The fourth gap of the optical superlattice 8 cos 4x − 6 cos 8x − 8 cos 10x

An atom on the infinite line has H = −d²/dx² + V with V = 8 cos 4x − 6 cos 8x − 8 cos 10x, of period π, in recoil units. Bound the gap between bands 4 and 5.

Bounds are rounded outwards (lower ones down, upper ones up). Percentages, and bounds on the gap for this V, come from the printed numbers.

V is even, so by Floquet theory gap n lies between the levels aₙ and bₙ that grow out of cos nx and sin nx. Here they are a₄ and b₄, of period π. Subdividing the period proves V ≥ v = −18.3, against −22 from the amplitudes alone.

a₄ is the third level among 1, cos 2x, cos 4x, …, where
V × 1 = 8 cos 4x − 6 cos 8x − 8 cos 10x
V cos 2x = 4 cos 2x + cos 6x − 4 cos 8x − 3 cos 10x − 4 cos 12x
V cos 4x = 4 − 3 cos 4x − 4 cos 6x + 4 cos 8x − 3 cos 12x − 4 cos 14x
V cos 6x = cos 2x − 4 cos 4x + 4 cos 10x − 3 cos 14x − 4 cos 16x
Twice the mean of f(H − E)g, for f and g up to cos 6x, is the matrix

  [−2E, 0, 8, 0]
  [0, 8 − E, 0, 1]
  [8, 0, 13 − E, −4]
  [0, 1, −4, 36 − E]

At E = 14.48 its pivots in Gaussian elimination (exact in sign) are −29.0, −6.48, 0.730 and −0.245. As three are negative, min–max gives a₄ < 14.48. On the omitted waves H − E ≥ q² + v − E, where q ≥ 8 is the wave number. So the Schur complement is at least the matrix minus Σ uuᵀ/(q² + v − E), with u each wave's column of couplings. For the lower bound take E = 14.13:

omitted | u | denominator
cos 8x | (−6, −4, 4, 0) | 64 − 18.3 − 14.13 = 31.57
cos 10x | (−8, −3, 0, 4) | 100 − 18.3 − 14.13 = 67.57
cos 12x | (0, −4, −3, 0) | 144 − 18.3 − 14.13 = 111.57
cos 14x | (0, 0, −4, −3) | 196 − 18.3 − 14.13 = 163.57
cos 16x | (0, 0, 0, −4) | 256 − 18.3 − 14.13 = 223.57

The entries that change are
(1, 1): −28.26 − 36/31.57 − 64/67.57 ≈ −30.34749
(1, 2): 0 − 24/31.57 − 24/67.57 ≈ −1.11540
(1, 3): 8 + 24/31.57 ≈ 8.76022
(1, 4): 0 + 32/67.57 ≈ 0.47358
(2, 2): −6.13 − 16/31.57 − 9/67.57 − 16/111.57 ≈ −6.91341
(2, 3): 0 + 16/31.57 − 12/111.57 ≈ 0.39925
(2, 4): 1 + 12/67.57 ≈ 1.17759
(3, 3): −1.13 − 16/31.57 − 9/111.57 − 16/163.57 ≈ −1.81529
(3, 4): −4 − 12/163.57 ≈ −4.07336
(4, 4): 21.87 − 16/67.57 − 9/163.57 − 16/223.57 ≈ 21.50662

The pivots become −30.3, −6.87, 0.714 and 0.159. As only two are negative, a₄ ≥ 14.13.

b₄ is the second level among sin 2x, sin 4x, sin 6x, …, where
V sin 2x = −4 sin 2x + 7 sin 6x + 4 sin 8x − 3 sin 10x − 4 sin 12x
V sin 4x = 3 sin 4x + 4 sin 6x + 4 sin 8x − 3 sin 12x − 4 sin 14x
V sin 6x = 7 sin 2x + 4 sin 4x + 4 sin 10x − 3 sin 14x − 4 sin 16x
V sin 8x = 4 sin 2x + 4 sin 4x + 4 sin 12x − 3 sin 16x − 4 sin 18x
Up to sin 8x the matrix is

  [−E, 0, 7, 4]
  [0, 19 − E, 4, 4]
  [7, 4, 36 − E, 0]
  [4, 4, 0, 64 − E]

At E = 17.94 its pivots are −17.9, 1.06, 5.70 and −0.292. As two are negative, b₄ < 17.94. For the lower bound take E = 17.78:

omitted | u | denominator
sin 10x | (−3, 0, 4, 0) | 100 − 18.3 − 17.78 = 63.92
sin 12x | (−4, −3, 0, 4) | 144 − 18.3 − 17.78 = 107.92
sin 14x | (0, −4, −3, 0) | 196 − 18.3 − 17.78 = 159.92
sin 16x | (0, 0, −4, −3) | 256 − 18.3 − 17.78 = 219.92
sin 18x | (0, 0, 0, −4) | 324 − 18.3 − 17.78 = 287.92

The entries that change are
(1, 1): −17.78 − 9/63.92 − 16/107.92 ≈ −18.069059
(1, 2): 0 − 12/107.92 ≈ −0.111193
(1, 3): 7 + 12/63.92 ≈ 7.187735
(1, 4): 4 + 16/107.92 ≈ 4.148258
(2, 2): 1.22 − 9/107.92 − 16/159.92 ≈ 1.036555
(2, 3): 4 − 12/159.92 ≈ 3.924962
(2, 4): 4 + 12/107.92 ≈ 4.111193
(3, 3): 18.22 − 16/63.92 − 9/159.92 − 16/219.92 ≈ 17.840655
(3, 4): 0 − 12/219.92 ≈ −0.054565
(4, 4): 46.22 − 16/107.92 − 9/219.92 − 16/287.92 ≈ 45.975247

The pivots become −18.1, 1.04, 6.18 and 0.508. As only one is negative, b₄ ≥ 17.78.

So 3.3 ≤ b₄ − a₄ ≤ 3.81. With other numbers of waves in each sector:

waves | a₄ | b₄ | uncertainty/gap | time
3 | [12.3, 15.2] | [17.62, 18.22] | 97% | 2 ms
4 | [14.13, 14.48] | [17.78, 17.94] | 14% | 2 ms
5 | [14.17, 14.40] | [17.78, 17.94] | 11% | 2 ms
6 | [14.18, 14.37] | [17.794, 17.871] | 7.4% | 2 ms
7 | [14.19, 14.30] | [17.8018, 17.8074] | 3.2% | 3 ms
8 | [14.2029, 14.2042] | [17.80222, 17.80281] | 0.053% | 3 ms
9 | [14.20305, 14.20332] | [17.802248, 17.802339] | 0.010% | 2 ms
10 | [14.20305, 14.20318] | [17.802250, 17.802311] | 0.0053% | 2 ms
11 | [14.203059, 14.203135] | [17.8022523, 17.8022601] | 0.0023% | 2 ms
12 | [14.203061, 14.203079] | [17.80225253, 17.80225337] | 0.00052% | 3 ms

The gap therefore lies in [3.59917353, 3.59919237].

Perturbatively, a₄ − b₄ is about twice the amplitude for scattering from wave number −4 to 4. Keeping only forward steps:
−4 → 0 → 4: 4×4/16 ≈ 1.00
−4 → 4: −3
Twice their sum is about −4.00, which is 1.11 times the true value.

Changing one amplitude:

amplitude of cos 10x | a₄ − b₄
8 | [−3.60, −3.59]
0 | [−3.62, −3.61]
−4 | [−3.61, −3.60]
−8 | [−3.60, −3.59]
−16 | [−3.59, −3.58]
−24 | [−3.58, −3.57]